Three protons and four neutrons in the 0f7/2 shell with a schematic force: bounds on the lowest I = 5/2, T = 1/2 level

Three protons and four neutrons occupy one j = 7/2 orbit, a finite basis of 16 states. In MeV,
H = −2 n₀ + 2 n₁ − n₂ − 3 n₃ − n₅ + 3 n₆ + 2 n₇,
where n_J counts the pairs of angular momentum J = 0, …, 7 (isospin 1 for even J, 0 for odd). Bound E, the lowest of the 16 levels with total spin I = 5/2 and isospin T = 1/2.

Bounds are rounded outwards (lower ones down, upper ones up), and the certificate's collected terms down. Gaps and percentages come from the printed numbers.

⟨H⟩ depends only on the mean n_J ≥ 0, so minimizing it under any conditions that every state obeys bounds E from below. There are 7·6/2 = 21 pairs, so E ≥ 21·(−3) = −63. Written as a sum over pairs, T² fixes Y = n₀ + n₂ + n₄ + n₆ at T(T + 1)/2 + 3·7·5/8 = 27/2. Likewise I² fixes X = 2 n₁ + 6 n₂ + 12 n₃ + 20 n₄ + 30 n₅ + 42 n₆ + 56 n₇ at I(I + 1) + 7·5·j(j + 1) = 35/4 + 2205/4 = 560. These sum rules give 0.00, at n₄ = 27/2, n₅ = 5 and n₇ = 5/2.

The square of the rank-k multipole operator (k = 2, …, 7) can't be negative. Recoupled into pairs, it is G_k = 7 + 2 Σ R_k(J) n_J ≥ 0, with R_k(J) = −8(−1)^J{7/2 7/2 J; 7/2 7/2 k} (a 6j symbol). The isovector one (k ≥ 1) is G′_k = 21 + 2 (Σ_(J even) − 3 Σ_(J odd)) R_k(J) n_J ≥ 0. The SO(5) quasi-spin Casimir gives n₀ = [(7 − v)(15 − v)/4 + t(t + 1) − 3/4]/8 at seniority v and reduced isospin t. State counting allows (v, t) = (3, 3/2), (3, 1/2), (5, 3/2), (5, 1/2) and (7, 1/2), with n₀ = 15/8, 3/2, 1, 5/8 and 0, so n₀ ≤ 15/8.

Of these 14 inequalities the minimum violates four. Each step imposes the violated one that raises the bound most. Bounds come from the unrounded minima.
1. G₅ = 7 − (6006 n₀ + 286 n₁ − 3146 n₂ + 78 n₃ + 2678 n₄ − 2178 n₅ + 742 n₆ − 98 n₇)/3003 is −1.33 there. Imposing G₅ ≥ 0 gives E ≥ 0.49, at n₄ ≈ 12.42, n₅ ≈ 5.92, n₆ ≈ 1.08 and n₇ ≈ 1.58. In its place, G₂ (which was −4.9) would give 0.15, G₆ (which was −0.75) would give 0.09 and G′₅ (which was −2.2) would give 0.04.
2. G₂ = 7 + (210 n₀ + 170 n₁ + 98 n₂ + 10 n₃ − 70 n₄ − 110 n₅ − 70 n₆ + 98 n₇)/105 is −6.7 there. Imposing G₂ ≥ 0 gives E ≥ 0.84, at n₂ ≈ 1.30, n₃ ≈ 0.572, n₄ ≈ 12.20, n₅ ≈ 3.33 and n₇ ≈ 3.60. In its place, G′₅ (which was −3.4) would give 0.52.
3. G′₁ = 21 − (126 n₀ − 354 n₁ + 102 n₂ − 234 n₃ + 46 n₄ − 18 n₅ − 42 n₆ + 294 n₇)/63 is −3.7 there. Imposing G′₁ ≥ 0 gives E ≥ 1.10, at n₂ ≈ 1.212, n₃ ≈ 1.071, n₄ ≈ 11.678, n₅ ≈ 3.050, n₆ ≈ 0.6096 and n₇ ≈ 3.379. In its place, G₆ (which was −0.57) would give 0.88.
Now all 14 hold. For a certificate, subtract the conditions with rounded multipliers, collect terms, and give all 21 pairs the lowest coefficient:
H ≥ H − 0.2746 G₅ − 0.165 G₂ − 0.07162 G′₁ − 2.692 (Y − 27/2) − 0.1238 (X − 560)
≥ 101.0887 − 4.3296 n₀ + 1.1089 n₁ − 4.7606 n₂ − 4.7602 n₃ − 4.7609 n₄ − 4.7608 n₅ − 4.7615 n₆ − 4.7616 n₇
≥ 101.0887 − 21·4.7616 ≥ 1.09. The unrounded certificate, which isn't printed, proves the stronger 1.10.
Leaving out one group at a time, the linear program falls to 0.15 without the odd-rank G_k, to 0.56 without the even-rank G_k and to 0.88 without the G′_k, and can spare seniority.

Trial states in this sector bound E from above. One of greatest G₂, with n_J ≈ 1.58, 1.12, 4.12, 1.38, 3.01, 0.96, 4.80, 4.04, gives E ≤ 12.34. The best I = 5/2, T = 1/2 vector in 279 determinants (20 ms), with n_J ≈ 0.22, 0.09, 2.58, 2.19, 7.44, 2.30, 3.26, 2.92, gives E ≤ 3.89. The best vector's excess of 2.80 MeV over 1.09 comes from the certificate's terms (multiplier times value in the unrounded state), led by 0.2746·3.52 for G₅ (35%), 0.07162·8.80 for G′₁ (23%), 0.165·3.39 for G₂ (20%), 5.8705·0.0892 for n₁ (19%) and 0.432·0.221 for n₀ (3%).

For O of the form a†a†a† (T1) or a†a†a (T2), the three-body terms of O†O + OO† ≥ 0 cancel, which leaves 37 matrix conditions on the n_J, of size ≤ 8. Step 3 violates 15, above all T2 at rank 11/2 and isospin 1/2. That one implies −65 n₀ + 46 n₁ + 124 n₂ + 30 n₃ − 55 n₄ + 28 n₅ + 3 n₆ + 40 n₇ ≥ 0, where step 3 has −237, and this cut alone gives 2.08. With all 37, a minimum (uncertified) has n_J ≈ 0.00, 0.00, 2.23, 2.05, 9.20, 2.09, 2.07, 3.37.
conditions | E ≥ | gap | time
sum rules | 0.00 | 31% | <1 ms
linear program | 1.10 | 23% | 1 ms
+ T1 | 1.88 | 16% | 20 ms
+ T2 | 2.48 | 11% | 40 ms
Gaps to the upper bound are shares of the 12.37 MeV of binding below 16.26, the mean energy of all T = 1/2 states. So 2.48 ≤ E ≤ 3.89 MeV, with the lower bound from the T2 row, whose own certificate isn't printed.

Nearby spins have these numbers of levels, two lower bounds and upper bound.
I | levels | linear program | + T1, T2 | E ≤
1/2 | 7 | 0.11 | 1.57 | 3.65
3/2 | 11 | 0.49 | 1.91 | 2.93
5/2 | 16 | 1.10 | 2.48 | 3.89
7/2 | 20 | 1.97 | 3.28 | 4.11
9/2 | 20 | 3.09 | 4.36 | 6.21
11/2 | 21 | 4.45 | 5.70 | 7.26
13/2 | 20 | 6.06 | 7.29 | 8.40
15/2 | 17 | 7.91 | 9.12 | 10.97
The lowest T = 1/2 level lies at or below 2.93. Run on all 16 possible spins, listed or not, the linear program leaves I ≤ 7/2 for it, the least bound among the rest being 3.09 at I = 9/2. Adding T1 and T2 leaves I = 1/2, 3/2 or 5/2, the least bound among the rest being 3.28 at I = 7/2.